Band minimum with Rashba spin–orbit coupling and a Zeeman term, in a hexagonal lattice with plane group p3m1

A spin-½ particle in the infinite plane has H = p² + 0.5 p₁σy − 0.5 p₂σx + 0.1 σz + V, where p₁ and p₂ are the components of −i∇ along ∇x and across it (on the side of ∇y), and

V = −0.5 C₁ − 0.2 C₂
C₁ = cos x + cos y + cos(x − y)
C₂ = sin(3x − 2y) − sin(3x − y) + sin(2x − 3y) − sin(2x + y) − sin(x − 3y) + sin(x + 2y)

The coordinates are the phases bᵢ·r of the cell's reciprocal basis, so ∇² = ∂x² + ∂x∂y + ∂y², with energies in units of ħ²b₁²/2m. Reciprocal vectors G = (h, j) have integer entries, and |G|² = h² + hj + j². Bound its least energy E₁ over all Bloch vectors.

Bounds are rounded outwards (lower ones down, upper ones up), and squared distances are rounded up. Percentages come from the printed numbers.

Term by term V ≥ −(0.5×3 + 0.2×6) = −2.7, and subdividing the cell proves V ≥ v = −1.51. First bound E₀, the least energy of p² + V, whose eigenfunction is positive and so fully symmetric.

function | t = p² | mean square
f₁ = 1 | 0 | 1
f₂ = cos x + cos y + cos(x − y) | 1 | 3/2
f₃ = cos(2x − y) + cos(x − 2y) + cos(x + y) | 3 | 3/2
f₄ = cos 2x + cos 2y + cos(2x − 2y) | 4 | 3/2
f₅ = sin 2x − sin 2y − sin(2x − 2y) | 4 | 3/2
f₆ = sin(3x − 2y) − sin(3x − y) + sin(2x − 3y) − sin(2x + y) − sin(x − 3y) + sin(x + 2y) | 7 | 3
f₇ = sin 3x − sin 3y − sin(3x − 3y) | 9 | 3/2
f₈ = sin(4x − 3y) − sin(4x − y) + sin(3x − 4y) − sin(3x + y) − sin(x − 4y) + sin(x + 3y) | 13 | 3

C₁f₁ = f₂
C₂f₁ = f₆
Vf₁ = −0.5 f₂ − 0.2 f₆
C₁f₂ = (3/2) f₁ + f₂ + f₃ + (1/2) f₄
C₂f₂ = −f₅ − (1/2) f₆ − f₇ + (1/2) f₈
Vf₂ = −0.75 f₁ − 0.5 f₂ − 0.5 f₃ − 0.25 f₄ + 0.2 f₅ + 0.1 f₆ + 0.2 f₇ − 0.1 f₈

Orthogonal to f₁ and f₂, p² + V ≥ t + v ≥ 1 − 1.51 = −0.51. So E = −0.511 is a lower bound if the Schur complement of p² + V − E on f₁ and f₂ is nonnegative. Each other function lowers that by at most the product of its couplings over t + v − E, which leaves [[a, b], [b, c]], with
a = 0.511 − 0.12/6.001 ≥ 0.491
c = 1.5165 − 0.375/2.001 − 0.15375/3.001 − 0.03/6.001 − 0.06/8.001 − 0.03/12.001 ≥ 1.2628
|b| = |−0.75 + 0.06/6.001| ≤ 0.7401
As a > 0 and ac ≥ b², E₀ ≥ −0.511. From above, f₁ + u f₂ has energy (−1.5 u + 0.75 u²)/(1 + 1.5 u²), and u = 0.55 gives E₀ ≤ −0.411. More functions give −0.4540 ≤ E₀ ≤ −0.4539.

Without V the least energy is min [p² − √(0.25 p² + 0.01)] = −0.1025, so E₁ ≥ −1.613. Multiplying the minimizing spinor plane wave by that eigenfunction gives E₁ ≤ E₀ − 0.1025 ≤ −0.556. Completing squares, H = (p₁ + 0.25σy)² + (p₂ − 0.25σx)² − 0.125 + 0.1σz + V. A gauge field, even a matrix one, can't bring the kinetic energy below that of the spinor's modulus, so this diamagnetic inequality gives E₁ ≥ E₀ − 0.125 − 0.1 ≥ −0.679. Or give a share s of p² to the spin terms and the rest to V, and add the two parts' least energies. These rows include the best of s = 0.1, 0.2, …, 0.9:

s | spin part ≥ | lattice part ≥ | E₁ ≥
0.1 | −0.629 | −0.495 | −1.124
0.3 | −0.221 | −0.593 | −0.814
0.5 | −0.145 | −0.720 | −0.865

V's symmetries, with the spin turned to match and time reversed for each reflection, leave 1/6 of the zone, a triangle with corners Γ = (0, 0), K′ = (2/3, −1/3) and K = (1/3, 1/3). Keep 146 spinor waves, and use H ≥ p² − 0.5 |p| − 1.61 on the rest, with |p| ≥ |G| − max |k|, in a Schur complement at energy 0.4, to get a lower matrix. Cut the domain into cells, and let μ be the lower matrix's least eigenvalue at k, which is at most the lowest band there. For any point c, μ − |k − c|² is concave in k, so its least value at the corners bounds the whole cell. With rounded entries, eight triangles give E₁ ≥ −0.652:

corners | μ there | c | squared distance to c | least difference
Γ, (1/6, −1/12), (1/6, 1/6) | −0.631, −0.630, −0.629 | (0.08, 0.08) | 0.020, 0.021, 0.023 | −0.652
(1/6, −1/12), (1/3, −1/6), (1/6, 1/6) | −0.630, −0.629, −0.629 | (0.25, 0) | 0.021, 0.021, 0.021 | −0.651
(1/6, 1/6), (1/3, −1/6), (1/3, 1/12) | −0.629, −0.629, −0.628 | (0.25, 0) | 0.021, 0.021, 0.021 | −0.650
(1/6, 1/6), (1/3, 1/12), K | −0.629, −0.628, −0.626 | (0.25, 0.25) | 0.021, 0.021, 0.021 | −0.650
(1/3, −1/6), (1/2, −1/4), (1/2, 0) | −0.629, −0.627, −0.627 | (0.41, −0.09) | 0.018, 0.020, 0.025 | −0.652
(1/3, −1/6), (1/2, 0), (1/3, 1/12) | −0.629, −0.627, −0.628 | (0.41, −0.08) | 0.021, 0.022, 0.021 | −0.650
(1/3, 1/12), (1/2, 0), K | −0.628, −0.627, −0.626 | (0.41, 0.16) | 0.018, 0.020, 0.023 | −0.649
(1/2, −1/4), K′, (1/2, 0) | −0.627, −0.626, −0.627 | (0.58, −0.16) | 0.022, 0.023, 0.020 | −0.649

Ritz's value at Γ gives E₁ ≤ −0.630267. The slack is the distance to the best upper bound, as a share of E₀ − E₁ ≈ 0.176. Now bisect the worst cell repeatedly, each half keeping its parent's bound if that is better. Here the corner values and distances aren't rounded.

method | E₁ ≥ | slack | time
diamagnetic | −0.679 | 28% | –
sharing, s = 0.3 | −0.814 | 104% | –
one triangle | −0.739 | 62% | 20 ms
eight triangles | −0.651 | 12% | 0.2 s
30 triangles | −0.6348 | 2.6% | 0.8 s
120 triangles | −0.63086 | 0.34% | 3.9 s
500 triangles | −0.630284 | 0.0097% | 17 s

So −0.630284 ≤ E₁ ≤ −0.630267. The spin terms gain between 1.71 and 1.73 times what they do without V. At other couplings:

spin–orbit terms times | E₀ − E₁ | without V | a near-best k
0.5 | [0.118, 0.119] | 0.100 | (0, 0)
1 | [0.176, 0.177] | 0.103 | (0, 0)
1.5 | [0.294, 0.295] | 0.158 | (0.33, 0.33)